Low levels of a cored logarithmic potential, bounded by tangent power laws

In the continuum in three dimensions, H = −∇² + V(r) (ħ = 1, mass ½), with V(r) = 0.5 ln(1 + r²). A level (n,ℓ) has n radial nodes and angular momentum ℓ. Bound (0,0), (0,1), (1,0), (0,2), (1,1), (0,3), (0,4), (2,1) and (1,3), with errors relative to each level's kinetic energy.

Bounds are rounded outwards (lower ones down, upper ones up). Errors and gaps come from the printed numbers.

Here V′ = r/(1 + r²) is positive, and V″ = −(1 + r)(r − 1)/(1 + r²)². If V is a convex function of h(r), each tangent c + a h lies below V and bounds every level from below, by min–max. Concavity gives upper bounds. Any contact radius t is valid. The tables round the best t, and give the tangent's a and c, the level in the potential a h, and the bound that results. Errors are measured from the middle of the node count's intervals, in the last table.

For h = −1/r, rV″ + 2V′ = r(3 + r²)/(1 + r²)² is positive, so V is convex in h. Then a = t³/(1 + t²) and c = 0.5 ln(1 + t²) + t²/(1 + t²). The Coulomb levels give E ≥ c − 0.25a²/N², with N = n + ℓ + 1. This is best where t³V′ = t⁴/(1 + t²) equals 2N².
level | N | t | a | c | level of a h | lower | error
(0,0) | 1 | 1.65 | 1.20675 | 1.3886 | −0.3641 | 1.024 | 53%
(0,1) | 2 | 3 | 2.700 | 2.0513 | −0.4556 | 1.595 | 24%
(1,0) | 2 | 3 | 2.700 | 2.0513 | −0.4556 | 1.595 | 73%
(0,2) | 3 | 4.4 | 4.18389 | 2.4577 | −0.4862 | 1.971 | 15%
(1,1) | 3 | 4.4 | 4.18389 | 2.4577 | −0.4862 | 1.971 | 46%
(0,3) | 4 | 5.7 | 5.5298 | 2.72576 | −0.47779 | 2.247 | 11%
(0,4) | 5 | 7.1 | 6.962 | 2.9505 | −0.4847 | 2.465 | 8.7%
(2,1) | 4 | 5.7 | 5.5298 | 2.72576 | −0.47779 | 2.247 | 56%
(1,3) | 5 | 7.1 | 6.962 | 2.9505 | −0.4847 | 2.465 | 26%

For h = r², rV″ − V′ = −2r³/(1 + r²)² is negative, so V is concave in h. Then a = 0.5/(1 + t²) and c = 0.5(ln(1 + t²) − t²/(1 + t²)). The oscillator gives E ≤ c + M√a, with M = 4n + 2ℓ + 3. This is best where t³V′ = t⁴/(1 + t²) equals 0.5M².
level | M | t | a | c | level of a h | upper | error
(0,0) | 3 | 2.3 | 0.07949 | 0.4990 | 0.8458 | 1.345 | 32%
(0,1) | 5 | 3.7 | 0.03404 | 0.8776 | 0.9225 | 1.801 | 22%
(1,0) | 7 | 5 | 0.019231 | 1.14828 | 0.97073 | 2.120 | 44%
(0,2) | 7 | 5 | 0.019231 | 1.14828 | 0.97073 | 2.120 | 16%
(1,1) | 9 | 6.4 | 0.011916 | 1.3803 | 0.9824 | 2.363 | 38%
(0,3) | 9 | 6.4 | 0.011916 | 1.3803 | 0.9824 | 2.363 | 13%
(0,4) | 11 | 7.8 | 0.008085 | 1.5704 | 0.9891 | 2.560 | 11%
(2,1) | 13 | 9.2 | 0.005838 | 1.7309 | 0.9933 | 2.725 | 44%
(1,3) | 13 | 9.2 | 0.005838 | 1.7309 | 0.9933 | 2.725 | 27%

For h = ln r, rV″ + V′ = 2r/(1 + r²)² is positive, so V is convex in h. Then a = t²/(1 + t²) and c = 0.5 ln(1 + t²) − t² ln(t)/(1 + t²). By scaling, E ≥ c + a[ε − ½ ln a], where ε is a node-count bound for −∇² + ln r.
level | ε | t | a | c | level of a h | lower | error
(0,0) | 1.0443 | 1.94 | 0.7901 | 0.2569 | 0.9182 | 1.175 | 13%
(0,1) | 1.6411 | 3.3 | 0.91590 | 0.1443 | 1.5433 | 1.687 | 3.4%
(1,0) | 1.8474 | 4 | 0.94118 | 0.1119 | 1.7673 | 1.879 | 9.9%
(0,2) | 2.0133 | 4.6 | 0.954874 | 0.09195 | 1.94449 | 2.0364 | 1.2%
(1,1) | 2.1509 | 5.3 | 0.96562 | 0.0748 | 2.0938 | 2.168 | 3.9%
(0,3) | 2.2841 | 6 | 0.972973 | 0.06213 | 2.23570 | 2.2978 | 0.54%
(0,4) | 2.4971 | 7.4 | 0.982066 | 0.04494 | 2.46120 | 2.5061 | 0.29%
(2,1) | 2.4909 | 7.4 | 0.98207 | 0.0449 | 2.4551 | 2.500 | 3.2%
(1,3) | 2.5797 | 8.1 | 0.984987 | 0.03897 | 2.54842 | 2.5873 | 0.91%

A validated node count gives the true levels. They are shown with the gap between the best bounds above, the uncertified kinetic energy and mean radius, and the local power 1 + rV″/V′ there:
level | E between | envelope gap | ⟨T⟩ | ⟨r⟩ | power
(0,0) | 1.2246 and 1.2247 | 45% | 0.380 | 2.24 | 0.33
(0,1) | 1.7023 and 1.7024 | 25% | 0.448 | 3.56 | 0.15
(1,0) | 1.9233 and 1.9234 | 54% | 0.447 | 4.72 | 0.09
(0,2) | 2.04196 and 2.04197 | 18% | 0.473 | 4.92 | 0.08
(1,1) | 2.1864 and 2.1865 | 41% | 0.470 | 6.05 | 0.05
(0,3) | 2.30039 and 2.30040 | 13% | 0.484 | 6.30 | 0.05
(0,4) | 2.50750 and 2.50751 | 11% | 0.490 | 7.69 | 0.03
(2,1) | 2.5154 and 2.5155 | 47% | 0.479 | 8.54 | 0.03
(1,3) | 2.59175 and 2.59176 | 28% | 0.489 | 8.79 | 0.03

Of the eight steps between these levels in order of energy, the envelopes prove (0,0) < (0,1), (0,1) < (1,0), (0,2) < (1,1) and (0,3) < (0,4). Convexity in −1/r itself (Baumgartner–Grosse–Martin) puts (1,0) above (0,1), (1,1) above (0,2) and (1,3) above (0,4), in fact by 0.22, 0.14 and 0.084. Concavity in r² puts (1,0) below (0,2), (1,1) below (0,3) and (2,1) below (1,3), in fact by 0.12, 0.11 and 0.076.